The cost of spin 12 in Tm⁴¹⁺

In atomic units and in the continuum, 28 electrons around a fixed charge 69 have H = Σ (pᵢ²/2 − 69/rᵢ) + Σ 1/rᵢⱼ, with 378 pairs. E is the lowest energy, and E′ the lowest with 26 spins up and 2 down (total spin at least 12). Bound Δ = E′ − E.

Final and intermediate bounds are rounded outwards (lower ones down, upper ones up), with their coefficients rounded in the safe direction. Percentages come from the printed numbers.

1. Bare shells. Each spin has n² places at −4761/(2n²). Freely filled, the shells hold 2, 8, 18. At spin 12 they hold 1, 4, 9, 12 up and 1, 1 down. Without repulsion,
E ≥ −(4761/2)·(2 + 8/4 + 18/9) = −14283,
E′ ≥ −(4761/2)·(2 + 5/4 + 9/9 + 12/16) = −23805/2 ≥ −11903.

2. Screened shells. Let v = δ/(e^(δr) − 1). Lowering the centrifugal 1/r² to v² + δv makes −69v solvable (Eckart), with levels −(69/n − nδ/2)²/2 for all ℓ < n. Once n²δ ≥ 138 a level counts as 0, which is higher. The two fillings give at least
S = −(69 − δ/2)² − 4(69/2 − δ)² − 9(23 − 3δ/2)² = −14283 + 966δ − 49δ²/2;
S′ = −(69 − δ/2)² − (5/2)(69/2 − δ)² − (9/2)(23 − 3δ/2)² − 6(69/4 − 2δ)² = −23805/2 + 966δ − 295δ²/8.
A cloud with potential Q(1/r − v) turns p²/2 − 69/r into Q/69 of the screened operator plus 1 − Q/69 of the bare one, and each is filled separately.

3. Onsager's inequality. The kernel (1 − e^(−μr))/r < 1/r is positive definite, and completing its square about a potential u(r)/r with u(0) = 0 gives Σ 1/rᵢⱼ ≥ Σ u(rᵢ)/rᵢ − ½∫(u′² + u″²/μ²)dr − 14μ. For u = Q(1 − rv) the integral term is Q²(δ + δ³/(5μ²))(15 − π²)/36, and (15 − π²)/36 < 1/7. Here and below, the rows show each energy's best Q from a scan of integers, and one other.
Q = 28, μ = 1.5δ: E ≥ (28/69)S − (41/69)·14283 − (784/7 + 784/(35·1.5²) + 28·1.5/2)δ ≥ −14283 + 249.0δ − 9.943δ², at least −12727 for δ = 13.
Q = 31, μ = 1.6δ: E ≥ (31/69)S − (38/69)·14283 − (961/7 + 961/(35·1.6²) + 28·1.6/2)δ ≥ −14283 + 263.5δ − 11.01δ², at least −12707 for δ = 12.
Q = 28, μ = 1.5δ: E′ ≥ (28/69)S′ − (41/69)·11903 − (784/7 + 784/(35·1.5²) + 28·1.5/2)δ ≥ −11903 + 249.0δ − 14.97δ², at least −10868 for δ = 8.3.
Q = 32, μ = 1.6δ: E′ ≥ (32/69)S′ − (37/69)·11903 − (1024/7 + 1024/(35·1.6²) + 28·1.6/2)δ ≥ −11903 + 267.8δ − 17.11δ², at least −10856 for δ = 7.8.

4. Trial states. For this bound, take the fillings 1s² 2p⁶ 2s² 3d¹⁰ 3s² 3p⁶ and 1s² 2p⁴ 2s¹ 3d⁵ 3s¹ 3p³ 4f⁷ 4s¹ 4p³ 4d¹, which needn't be the atom's own. Average over determinants and drop exchange. By Newton's theorem each pair repels by at most ⟨1/r⟩ of its later member, so each subshell sees a point charge Z* and can be hydrogenic. Within a nodeless one there is a further factor 1 − C(4n, 2n)/16ⁿ, at most 5/8 for 1s, 0.73 for 2p, 0.78 for 3d and 0.81 for 4f. Some combination of hydrogenic 3d and 4d is orthogonal to the 3d already chosen, and serves as 4d with energy at most −Z*²/32; likewise for 2s, 3s, 3p, 4s and 4p.
1s²: Z* = 69 − 5/16 = 68.6875, energy −2·68.6875²/2 ≤ −4717
2p⁶: Z* = 69 − 2 − 2.5·0.73 = 65.175, energy −6·65.175²/8 ≤ −3185
2s²: Z* = 69 − 8 − 0.5 = 60.5, energy −2·60.5²/8 ≤ −915
3d¹⁰: Z* = 69 − 10 − 4.5·0.78 = 55.49, energy −10·55.49²/18 ≤ −1710
3s²: Z* = 69 − 20 − 0.5 = 48.5, energy −2·48.5²/18 ≤ −261
3p⁶: Z* = 69 − 22 − 2.5 = 44.5, energy −6·44.5²/18 ≤ −660
The sum gives E ≤ −11448.
1s²: Z* = 69 − 5/16 = 68.6875, energy −2·68.6875²/2 ≤ −4717
2p⁴ (3↑, 1↓): Z* = 69 − 2 − 1.5·0.73 = 65.905, energy −4·65.905²/8 ≤ −2171
2s¹ (1↑, 0↓): Z* = 69 − 6 = 63, energy −63²/8 ≤ −496
3d⁵ (5↑, 0↓): Z* = 69 − 7 − 2·0.78 = 60.44, energy −5·60.44²/18 ≤ −1014
3s¹ (1↑, 0↓): Z* = 69 − 12 = 57, energy −57²/18 ≤ −180
3p³ (3↑, 0↓): Z* = 69 − 13 − 1 = 55, energy −3·55²/18 ≤ −504
4f⁷ (7↑, 0↓): Z* = 69 − 16 − 3·0.81 = 50.57, energy −7·50.57²/32 ≤ −559
4s¹ (1↑, 0↓): Z* = 69 − 23 = 46, energy −46²/32 ≤ −66
4p³ (3↑, 0↓): Z* = 69 − 24 − 1 = 44, energy −3·44²/32 ≤ −181
4d¹ (1↑, 0↓): Z* = 69 − 27 = 42, energy −42²/32 ≤ −55
The sum gives E′ ≤ −9943.

Result: Δ ≥ 11448 − 10856 = 592 and Δ ≤ 12707 − 9943 = 2764. So the ground state of Tm⁴¹⁺ has spin at most 11. The bare shells alone give Δ ≥ −455, so the proof needs the screening. The interval from 592 to 2764 is 91.3% as wide as the bare value of Δ, which step 1 puts at 14283 − 11903 = 2380. A numerical mean field gives −11871 and −10244, so Δ ≈ 1627 (uncertified).

Second case. The cost of spin 10 in As⁵⁺. 28 electrons around a fixed charge 33 have H = Σ (pᵢ²/2 − 33/rᵢ) + Σ 1/rᵢⱼ, with 378 pairs. E is the lowest energy, and E′ the lowest with 24 spins up and 4 down (total spin at least 10).

1. Bare shells. Each spin has n² places at −1089/(2n²). Freely filled, the shells hold 2, 8, 18. At spin 10 they hold 1, 4, 9, 10 up and 1, 3 down. Without repulsion,
E ≥ −(1089/2)·(2 + 8/4 + 18/9) = −3267,
E′ ≥ −(1089/2)·(2 + 7/4 + 9/9 + 10/16) = −46827/16 ≥ −2927.

2. Screened shells. The two fillings give at least
S = −(33 − δ/2)² − 4(33/2 − δ)² − 9(11 − 3δ/2)² = −3267 + 462δ − 49δ²/2;
S′ = −(33 − δ/2)² − (7/2)(33/2 − δ)² − (9/2)(11 − 3δ/2)² − 5(33/4 − 2δ)² = −46827/16 + 462δ − 271δ²/8.

3. Onsager's inequality. The kernel (1 − e^(−μr))/r < 1/r is positive definite, and completing its square about a potential u(r)/r with u(0) = 0 gives Σ 1/rᵢⱼ ≥ Σ u(rᵢ)/rᵢ − ½∫(u′² + u″²/μ²)dr − 14μ.
Q = 28, μ = 1.5δ: E ≥ (28/33)S − (5/33)·3267 − (784/7 + 784/(35·1.5²) + 28·1.5/2)δ ≥ −3267 + 249.0δ − 20.79δ², at least −2522 for δ = 6.
Q = 32, μ = 1.6δ: E ≥ (32/33)S − (1/33)·3267 − (1024/7 + 1024/(35·1.6²) + 28·1.6/2)δ ≥ −3267 + 267.8δ − 23.76δ², at least −2513 for δ = 5.6.
Q = 28, μ = 1.5δ: E′ ≥ (28/33)S′ − (5/33)·2927 − (784/7 + 784/(35·1.5²) + 28·1.5/2)δ ≥ −2927 + 249.0δ − 28.75δ², at least −2388 for δ = 4.3.
Q = 32, μ = 1.6δ: E′ ≥ (32/33)S′ − (1/33)·2927 − (1024/7 + 1024/(35·1.6²) + 28·1.6/2)δ ≥ −2927 + 267.8δ − 32.85δ², at least −2382 for δ = 4.1.

4. Trial states.
1s²: Z* = 33 − 5/16 = 32.6875, energy −2·32.6875²/2 ≤ −1068
2p⁶: Z* = 33 − 2 − 2.5·0.73 = 29.175, energy −6·29.175²/8 ≤ −638
2s²: Z* = 33 − 8 − 0.5 = 24.5, energy −2·24.5²/8 ≤ −150
3d¹⁰: Z* = 33 − 10 − 4.5·0.78 = 19.49, energy −10·19.49²/18 ≤ −211
3s²: Z* = 33 − 20 − 0.5 = 12.5, energy −2·12.5²/18 ≤ −17
3p⁶: Z* = 33 − 22 − 2.5 = 8.5, energy −6·8.5²/18 ≤ −24
The sum gives E ≤ −2108.
1s²: Z* = 33 − 5/16 = 32.6875, energy −2·32.6875²/2 ≤ −1068
2p⁶: Z* = 33 − 2 − 2.5·0.73 = 29.175, energy −6·29.175²/8 ≤ −638
2s¹ (1↑, 0↓): Z* = 33 − 8 = 25, energy −25²/8 ≤ −78
3d⁵ (5↑, 0↓): Z* = 33 − 9 − 2·0.78 = 22.44, energy −5·22.44²/18 ≤ −139
3s¹ (1↑, 0↓): Z* = 33 − 14 = 19, energy −19²/18 ≤ −20
3p³ (3↑, 0↓): Z* = 33 − 15 − 1 = 17, energy −3·17²/18 ≤ −48
4f⁷ (7↑, 0↓): Z* = 33 − 18 − 3·0.81 = 12.57, energy −7·12.57²/32 ≤ −34
4s¹ (1↑, 0↓): Z* = 33 − 25 = 8, energy −8²/32 = −2
4p² (2↑, 0↓): Z* = 33 − 26 − 0.5 = 6.5, energy −2·6.5²/32 ≤ −2.6
The sum is −2029.6, and rounding up, E′ ≤ −2029.

Result: Δ ≥ 2108 − 2382 = −274 and Δ ≤ 2513 − 2029 = 484. The first says less than the trivial Δ ≥ 0, so these bounds don't exclude spin 10 from the ground state. The interval from 0 to 484 is 142% as wide as the bare value of Δ, which step 1 puts at 3267 − 2927 = 340. A numerical mean field gives −2228 and −2125, so Δ ≈ 103 (uncertified).